A lower bound from overlapping impurity models for a C₂₀H₁₂ hydrocarbon with one square and four hexagons in the Hubbard model

The molecule is C₂₀H₁₂, with the SMILES C1=Cc2cc3cc4cc5ccccc5cc4cc3cc21. Its 20 carbons, numbered in that order, have one π orbital each, and the 24 bonds are 1–2–…–20, 1–20, 3–20, 5–18, 7–16 and 9–14. The Hamiltonian is H = −t Σ hᵢⱼ + U Σ nᵢ↑nᵢ↓, where hᵢⱼ = Σσ (c†ᵢσ cⱼσ + h.c.) hops along a bond. Here t = 1 and U = 2, so energies are in units of t.

We bound E₀, the lowest energy of this finite lattice model with 20 π electrons, by writing H as small impurity models plus free electrons.

Bounds are rounded outwards (lower ones down, upper ones up). Gaps and their percentages come from the printed numbers.

The Hückel levels are ±2.511, ±2.328, ±2, ±1.560, ±1.474, ±1.222, ±1.105, ±0.830, ±0.376 and ±0.353, so 20 free electrons close a shell below a gap of 0.706. The best determinant found, which breaks spin symmetry with |n↑ − n↓| up to 0.53, gives −17.609 and a matrix-product state of bond dimension 320 gives E₀ ≤ −18.900. The difference, 1.291, serves as the correlation energy.

Let P be the spin-summed density matrix of free electrons at a temperature τ. For τ = 0.5, the best of seven tried for single atoms, the chemical potential is 0.00 and the occupations, each rounded from its full value, are 1.99, 1.98, 1.96, 1.92, 1.90, 1.84, 1.80, 1.68, 1.36, 1.34, 0.66, 0.64, 0.32, 0.20, 0.16, 0.10, 0.08, 0.04, 0.02 and 0.01. In P, atom i is tied to just one other orbital, its bath fᵢ ∝ Σ Pᵢⱼcⱼ over j ≠ i. Since 2n↑n↓ = (n − 1)² + (n − 1), we take from H, for each atom, the two-orbital piece (nᵢ − 1)² − vΣσ(c†ᵢσfᵢσ + h.c.), with fᵢ normalized. What remains has no interaction, and the lowest energies of all the parts add up to a lower bound, although the fᵢ overlap. A piece's lowest energy is 0.5 − √(0.25 + 4v²). Below, fᵢ is row i of 100P, rounded and without its smallest entries, for the first of the equivalent atoms; v is tuned; and the slack is the piece's mean in the symmetry-averaged trial state less its bound.

atoms | fᵢ ∝ | v | energy ≥ | slack
1, 2 | 53c₂ + 43c₂₀ − 15c₄ + 4c₆ − 3c₁₈ | 0.3 | −0.2811 | 0.096
3, 20 | 55c₄ + 43c₂ + 38c₂₀ − 11c₁₈ − 7c₆ + 3c₁₆ | 0.37 | −0.3931 | 0.097
4, 19 | 55c₃ + 51c₅ − 15c₁ − 13c₁₉ − 6c₇ − 4c₁₇ | 0.47 | −0.5648 | 0.070
5, 18 | 52c₆ + 51c₄ + 45c₁₈ − 12c₁₆ − 11c₂₀ − 7c₈ − 3c₂ + 3c₁₄ | 0.49 | −0.6002 | 0.077
6, 17 | 52c₅ + 52c₇ − 15c₁₇ − 7c₃ − 7c₉ + 4c₁ − 4c₁₅ − 4c₁₉ | 0.42 | −0.4776 | 0.087
7, 16 | 52c₆ + 52c₈ + 45c₁₆ − 12c₁₄ − 12c₁₈ − 7c₁₀ − 6c₄ + 4c₁₂ + 3c₂₀ | 0.57 | −0.7449 | 0.059
8, 15 | 52c₇ + 52c₉ − 15c₁₅ − 7c₅ − 7c₁₁ − 4c₁₇ − 3c₁₃ | 0.37 | −0.3931 | 0.095
9, 14 | 52c₈ + 51c₁₀ + 46c₁₄ − 15c₁₂ − 12c₁₆ − 7c₆ + 3c₁₈ | 0.64 | −0.8742 | 0.055
10, 13 | 58c₁₁ + 51c₉ − 17c₁₃ − 7c₇ − 3c₁₅ | 0.45 | −0.5296 | 0.063
11, 12 | 58c₁₀ + 56c₁₂ − 15c₁₄ − 7c₈ + 4c₁₆ | 0.52 | −0.6540 | 0.054

The 20 pieces add up to at least −11.0252. H's one-body matrix less theirs has eigenvalues e = ±1.474, ±1.211, ±0.871, ±0.497, ±0.443, ±0.252, ±0.112, ±0.066 and ±0.001 (twice), and the remainder is Σ e(n − 1) over those orbitals. With 20 electrons Σ e(n − 1) is at least −9.856, so E₀ ≥ −9.856 − 11.0252 = −20.8812. The 20 pieces' slacks add up to 1.506, which is 76% of the 1.9812 between this and the upper bound. The pieces take so much hopping that the gap at the Fermi level shrinks from 0.706 to almost nothing in the remainder.

With P unrounded, τ sets how far the baths reach. A piece can also be a bond with its baths (orthogonalized to it and each other), any one-body terms and tuned shares of U. Each bound is found and verified in about 0.3 s for atoms and 3.1 s for bonds, and gaps are shares of the correlation energy.

τ | neighbours' share of Σ Pᵢⱼ², i ≠ j | E₀ ≥ from 20 atoms | gap | E₀ ≥ from 24 bonds | gap
0.1 | 84% | −21.976 | 238% | −20.154 | 97%
0.2 | 88% | −21.490 | 201% | −19.944 | 81%
0.3 | 91% | −21.092 | 170% | −19.836 | 73%
0.5 | 95% | −20.828 | 149% | −19.740 | 65%
0.7 | 97% | −20.941 | 158% | −19.716 | 63%
1 | 99% | −21.259 | 183% | −19.772 | 68%
2 | 99.9% | −21.756 | 221% | −19.958 | 82%

Without baths, the bounds and gaps are −27.519 (668%) for atoms, −25.174 (486%) for bonds, −22.698 (294%) for triples and −20.820 (149%) for connected sets of four. At best, −19.716 ≤ E₀ ≤ −18.900. At other U, the best of those temperatures give:

U | best determinant | E₀ ≤ | τ | E₀ ≥ from atoms | gap | τ | E₀ ≥ from bonds | gap
0.5 | −25.018 | −25.103 | 0.2 | −25.375 | 320% | 0.1 | −25.186 | 98%
1 | −22.518 | −22.862 | 0.3 | −23.665 | 233% | 0.1 | −23.176 | 91%
4 | −10.912 | −13.052 | 1 | −16.437 | 158% | 1 | −14.312 | 59%
8 | −5.849 | −7.436 | 2 | −10.779 | 211% | 2 | −8.521 | 68%